Forces and potentials from energy bounds for ¹Σ⁺ and ³Σ⁺ in BeLi⁵⁺ at R = 2 bohr

Two electrons move in the continuum around fixed nuclei: Be and Li are a distance R apart, where R = 2. In atomic units Ĥ = h₁ + h₂ + 1/r₁₂, with h = −∇²/2 − 4/r_Be − 3/r_Li. Energies omit the nuclear repulsion, 12/2 = 6. The point group is C∞v, of whose rotations about the z axis only multiples of 45° are used to sort the states. In each of the sectors ¹Σ⁺ (totally symmetric) and ³Σ⁺, the levels are E₀ ≤ E₁ ≤ …, with each multiplet counted once. What does an enclosure of E₀ prove about the exact state?

Bounds are rounded outwards (lower ones and ρ down, upper ones up), and the factor 2λ + 2c − s is rounded up. Relative widths come from the printed numbers.

Certified lower bounds on the levels of h include −9.512 (1σ), −6.531 (2σ), −3.811 (3σ) and −3.103 (4σ). Their sums bound the levels of Ĥ, as the repulsion is positive. Bazley's projection, 1/r₁₂ ≥ (Q r₁₂ Q)⁻¹ with Q spanned by the pairs of 39 orbitals, restores part of it:

sector | some low configurations without repulsion | Bazley's E₀ ≥ | Bazley's E₁ ≥
¹Σ⁺ | (1σ)² −19.024, 1σ 2σ −16.043, 1σ 3σ −13.323 | −16.901 | −15.520
³Σ⁺ | 1σ 2σ −16.043, 1σ 3σ −13.323, 1σ 4σ −12.615 | −15.527 | −12.507

A normalized ψ of K correlated Gaussians has λ = ⟨Ĥ⟩ and r = (Ĥ − λ)ψ. Even with half its kinetic energy, h is certified to stay above −19.7. So with T the electrons' kinetic energy and any s > 0, Ĥ + c ≥ (T + s)/2 for c = 39.4 + s/2. Given ρ ≤ E₁ and μ ≥ ⟨r|(Ĥ + c)⁻¹|r⟩, the weighted Temple inequality bounds λ − E₀ by ε = μ(ρ + c)/(ρ − λ). Where Bazley's bound on E₀ is closer, ε is the distance to that. The part χ of ψ orthogonal to the exact state lies above ρ and has ⟨χ|Ĥ − E₀|χ⟩ ≤ ε, so ‖χ‖² ≤ b = ε/(ρ − λ) and ⟨χ|T|χ⟩ ≤ τ = 2ε + (2λ + 2c − s)b. By hydrogen's inequality ⟨χ|1/r|χ⟩ ≤ ‖χ‖‖∇χ‖, its 1/r₁₂ is at most √(bτ), and its Σ1/r over both electrons twice that. For an operator A ≥ 0, √⟨A⟩ obeys the triangle inequality, so the exact mean lies between the two values (√⟨ψ|A|ψ⟩ ± √⟨χ|A|χ⟩)², once the larger is divided by 1 − b. Each step is rounded outwards, with μ covering the rounding of λ, and each ± has one more unit in its last digit for the rounding of the root before it.

¹Σ⁺ has ρ = −15.52, s = 10 and c = 44.4. Some smaller bases give:

K | λ | μ | ε | b | τ | √(T in ψ) ± √τ | exact T
16 | −16.673 | 0.00606 | 0.152 | 0.132 | 6.31 | 3.68 ± 2.53 | [1, 45]
32 | −16.6758 | 0.000852 | 0.0213 | 0.0185 | 0.884 | 3.683 ± 0.942 | [7, 22]
64 | −16.67613 | 5.12×10⁻⁵ | 0.00128 | 0.00111 | 0.0531 | 3.683 ± 0.232 | [11.9, 15.4]

At K = 128 (6.3 s), λ = −16.6761501 and μ = 3.21×10⁻⁶. Rounding up, ε = 0.0000802, b = 0.0000802/1.1561501 = 6.94×10⁻⁵, τ = 2·0.0000802 + 45.45·6.94×10⁻⁵ = 0.00332 and √(bτ) = 0.000481.

A | mean in ψ | its root ± √(bound in χ) | exact mean | relative width
T | 13.56483 | 3.6830 ± 0.0578 | [13.14, 14.00] | 6.3%
1/r₁₂ | 2.17229 | 1.4739 ± 0.0221 | [2.10, 2.24] | 6.4%
Σ1/r_Be | 7.33621 | 2.7085 ± 0.0312 | [7.16, 7.51] | 4.8%
Σ1/r_Li | 1.02281 | 1.0113 ± 0.0312 | [0.96, 1.09] | 13%

³Σ⁺ has ρ = −12.507, s = 10 and c = 44.4. Some smaller bases give:

K | λ | μ | ε | b | τ | √(T in ψ) ± √τ | exact T
16 | −15.512 | 0.0109 | 0.015 | 0.00500 | 0.269 | 3.532 ± 0.520 | [9.0, 16.6]
32 | −15.5165 | 0.00110 | 0.0105 | 0.00349 | 0.188 | 3.532 ± 0.435 | [9.5, 15.8]
64 | −15.517048 | 8.11×10⁻⁵ | 0.000860 | 0.000286 | 0.0154 | 3.532 ± 0.126 | [11.6, 13.4]

At K = 128 (6.2 s), λ = −15.5170789 and μ = 5.58×10⁻⁶. Rounding up, ε = 0.0000592, b = 0.0000592/3.0100789 = 1.97×10⁻⁵, τ = 2·0.0000592 + 47.77·1.97×10⁻⁵ = 0.00106 and √(bτ) = 0.000145.

A | mean in ψ | its root ± √(bound in χ) | exact mean | relative width
T | 12.47447 | 3.5319 ± 0.0327 | [12.24, 12.71] | 3.8%
1/r₁₂ | 0.51409 | 0.7170 ± 0.0122 | [0.496, 0.532] | 7.0%
Σ1/r_Be | 4.51308 | 2.1244 ± 0.0172 | [4.44, 4.59] | 3.3%
Σ1/r_Li | 3.48444 | 1.8667 ± 0.0172 | [3.42, 3.55] | 3.7%

The total energy E is E₀ ∈ [λ − ε, λ] plus the centres' own 6. The virial theorem gives the force on a uniform stretch, −R dE/dR = E + ⟨T⟩:

state | E | E + ⟨T⟩ | dE/dR | the frame tends to
¹Σ⁺ | [−10.6763, −10.6761] | [2.4637, 3.3239] | [−1.67, −1.23] | expand
³Σ⁺ | [−9.5172, −9.5170] | [2.7228, 3.1930] | [−1.60, −1.36] | expand

The exact means are ordered as follows.
T: ³Σ⁺ < ¹Σ⁺
1/r₁₂: ³Σ⁺ < ¹Σ⁺
Σ1/r_Be: ³Σ⁺ < ¹Σ⁺
Σ1/r_Li: ¹Σ⁺ < ³Σ⁺